Counting the levels of a sum of two powers

In the continuum in three dimensions, H = −∇² + V(r) (ħ = 1, mass ½), with V(r) = r − 15/r^(3/2). For E = 8, 6 and 3, limit the number N(ℓ) of levels below E with angular momentum ℓ, and the total Σ(2ℓ + 1)N(ℓ).

Limits and their constants are rounded outwards to the digits shown (lower ones down, upper ones up), before being turned into whole counts; bounds on q may have an extra margin. The tables' limits and the percentages come from the printed numbers.

In t = ln r, N(ℓ) counts the levels of −d²/dt² − q below −λ², where λ = ℓ + ½ and q = r²(E − V). At E = 8, q = 15√r + 8r² − r³, which peaks at r ≈ 5.5 and vanishes at 8.60. As q ≤ 110.81 ≤ 11.5², only ℓ ≤ 10 can count (Hardy). Each nodal interval needs its own share of ∫q₊^p dt, where q₊ = max(q, 0) (Bargmann for p = 1, otherwise Glaser–Martin–Grosse–Thirring):
∫q₊ dt ≈ 171.80, times 1/2, gives N ≤ 85.90/λ
∫q₊² dt ≈ 11181, times 3/16, gives N ≤ 2097/λ³
∫q₊⁴ dt ≈ 9.0636×10⁷, times 945/8192, gives N ≤ 10460000/λ⁷
∫√q₊ dt ≈ 32.703, times 2/π, gives N ≤ 20.82, as V is monotonic (Calogero–Cohn)
Solvable wells in t, with y ∝ r^b, give both limits. Morse's c + A(2y − y²) has ⌈(√A − √(λ² − c))/|b| − ½⌉ levels. A negative count means none. Interval arithmetic proves:
(a) Aimed at ℓ = 7, y = (r/5)^(3/2) allows q ≥ −25.49 + 130(2y − y²), so N ≥ ⌈7.101 − 2√(λ² + 25.49)/3⌉.
(b) Aimed at ℓ = 0, y = (r/4.2)^(3/2) allows q ≥ −0.06 + 80(2y − y²), so N ≥ ⌈5.462 − 2√(λ² + 0.06)/3⌉.
(c) Aimed at ℓ = 7, y = (r/5.5)^(3/2) allows q ≤ 10.85 + 100(2y − y²), so N ≤ ⌈37/6 − 2√(λ² − 10.85)/3⌉ for λ² > 10.85.
(d) Aimed at ℓ = 0, y = (r/4.3)^(3/4) allows q ≤ 0.08 + 120(2y − y²), so N ≤ ⌈14.106 − 4√(λ² − 0.08)/3⌉.
The table has the three integral limits that depend on λ, which are to be rounded down, and the lettered ones, which are to be rounded up. Then come the range that all the limits prove, Calogero and Cohn's included, and the true N from a validated node count.
ℓ | p=1 | p=2 | p=4 | (a) | (b) | (c) | (d) | proved | N
0 | 171.8 | 16800 | 1340000000 | 3.71 | 5.09 | none | 13.56 | 6–14 | 9
1 | 57.3 | 622 | 613000 | 3.58 | 4.44 | none | 12.15 | 5–13 | 8
2 | 34.4 | 135 | 17200 | 3.34 | 3.78 | none | 10.80 | 4–11 | 6
3 | 24.6 | 48.91 | 1630 | 3.005 | 3.12 | 5.38 | 9.46 | 4–6 | 5
4 | 19.1 | 23.1 | 280 | 2.59 | 2.45 | 4.13 | 8.12 | 3–5 | 4
5 | 15.7 | 12.7 | 68.8 | 2.12 | 1.79 | 3.24 | 6.79 | 3–4 | 3
6 | 13.3 | 7.64 | 21.4 | 1.61 | 1.12 | 2.44 | 5.45 | 2–3 | 3
7 | 11.5 | 4.98 | 7.84 | 1.07 | 0.45 | 1.68 | 4.12 | 2 | 2
8 | 10.2 | 3.42 | 3.27 | 0.51 | −0.21 | 0.95 | 2.78 | 1 | 1
9 | 9.05 | 2.45 | 1.50 | −0.08 | −0.88 | 0.23 | 1.45 | 0–1 | 1
10 | 8.19 | 1.82 | 0.75 | −0.67 | −1.54 | −0.47 | 0.12 | 0 | 0
The total, 272, is bracketed by 6 + 15 + 20 + 28 + 27 + 33 + 26 + 30 + 17 = 202 and 14 + 39 + 55 + 42 + 45 + 44 + 39 + 30 + 17 + 19 = 344. For ℓ ≤ 10, Bargmann alone allows 1859, and all the integrals 844. Numerically, as λ rises from ½, N drops at λ ≈ 1.02, 1.62, 2.30, 3.12, 4.16, 5.39, 6.77, 8.24 and 9.76. These have Σλ ≈ 42.38 and Σλ³ ≈ 2076, which are 49% and 99% of their Lieb–Thirring limits, 85.90 and 2097.

At E = 6, q = 15√r + 6r² − r³, which peaks at r ≈ 4.3 and vanishes at 6.84. As q ≤ 62.54 ≤ 8.5², only ℓ ≤ 7 can count. The integrals are about 112.15, 4010.4, 1.0098×10⁷ and 27.996, so N ≤ 56.08/λ, 752.0/λ³, 1165000/λ⁷ and 17.83.
(a) Aimed at ℓ = 5, y = (r/4.1)^(3/2) allows q ≥ −7.27 + 69(2y − y²), so N ≥ ⌈5.037 − 2√(λ² + 7.27)/3⌉.
(b) Aimed at ℓ = 0, y = (r/3.8)^(3/2) allows q ≥ 58(2y − y²), so N ≥ ⌈4.577 − 2λ/3⌉.
(c) Aimed at ℓ = 5, y = (r/4.3)^(3/2) allows q ≤ 8.6 + 54(2y − y²), so N ≤ ⌈4.399 − 2√(λ² − 8.6)/3⌉ for λ² > 8.6.
(d) Aimed at ℓ = 0, y = (r/3.6)^(3/4) allows q ≤ 0.21 + 65(2y − y²), so N ≤ ⌈10.250 − 4√(λ² − 0.21)/3⌉.
ℓ | p=1 | p=2 | p=4 | (a) | (b) | (c) | (d) | proved | N
0 | 112.2 | 6020 | 150000000 | 3.20 | 4.24 | none | 9.99 | 5–10 | 8
1 | 37.4 | 223 | 68200 | 2.98 | 3.57 | none | 8.35 | 4–9 | 6
2 | 22.5 | 48.2 | 1910 | 2.58 | 2.91 | none | 6.98 | 3–7 | 5
3 | 16.1 | 17.6 | 182 | 2.09 | 2.24 | 3.13 | 5.63 | 3–4 | 4
4 | 12.5 | 8.26 | 31.2 | 1.53 | 1.57 | 2.13 | 4.29 | 2–3 | 3
5 | 10.2 | 4.52 | 7.66 | 0.95 | 0.91 | 1.30 | 2.95 | 1–2 | 2
6 | 8.63 | 2.74 | 2.38 | 0.34 | 0.24 | 0.54 | 1.61 | 1 | 1
7 | 7.48 | 1.79 | 0.88 | −0.28 | −0.43 | −0.20 | 0.27 | 0 | 0
The total, 141, is bracketed by 5 + 12 + 15 + 21 + 18 + 11 + 13 = 95 and 10 + 27 + 35 + 28 + 27 + 22 + 13 = 162.

At E = 3, q = 15√r + 3r² − r³, which peaks at r ≈ 2.6 and vanishes at 4.55. As q ≤ 26.9 ≤ 5.5², only ℓ ≤ 4 can count. The integrals are about 63.647, 994.31, 451890 and 22.590, so N ≤ 31.83/λ, 186.5/λ³, 52130/λ⁷ and 14.39.
(a) Aimed at ℓ = 3, y = (r/2.6)^(3/2) allows q ≥ −0.11 + 27(2y − y²), so N ≥ ⌈2.964 − 2√(λ² + 0.11)/3⌉.
(b) Aimed at ℓ = 0, y = (r/2.7)^(3/2) allows q ≥ −0.06 + 26(2y − y²), so N ≥ ⌈2.899 − 2√(λ² + 0.06)/3⌉.
(c) Aimed at ℓ = 3, y = (r/2.6)^(5/4) allows q ≤ 6.33 + 21(2y − y²), so N ≤ ⌈3.167 − 4√(λ² − 6.33)/5⌉ for λ² > 6.33.
(d) Aimed at ℓ = 0, y = (r/2.2)^(2/3) allows q ≤ 0.15 + 28(2y − y²), so N ≤ ⌈7.438 − 3√(λ² − 0.15)/2⌉.
ℓ | p=1 | p=2 | p=4 | (a) | (b) | (c) | (d) | proved | N
0 | 63.7 | 1500 | 6680000 | 2.56 | 2.52 | none | 6.97 | 3–7 | 6
1 | 21.3 | 55.3 | 3060 | 1.93 | 1.88 | none | 5.27 | 2–6 | 4
2 | 12.8 | 11.94 | 85.5 | 1.28 | 1.22 | none | 3.74 | 2–4 | 3
3 | 9.10 | 4.35 | 8.11 | 0.62 | 0.55 | 1.23 | 2.23 | 1–2 | 2
4 | 7.08 | 2.05 | 1.40 | −0.05 | −0.11 | 0.19 | 0.72 | 0–1 | 1
The total, 56, is bracketed by 3 + 6 + 10 + 7 = 26 and 7 + 18 + 20 + 14 + 9 = 68.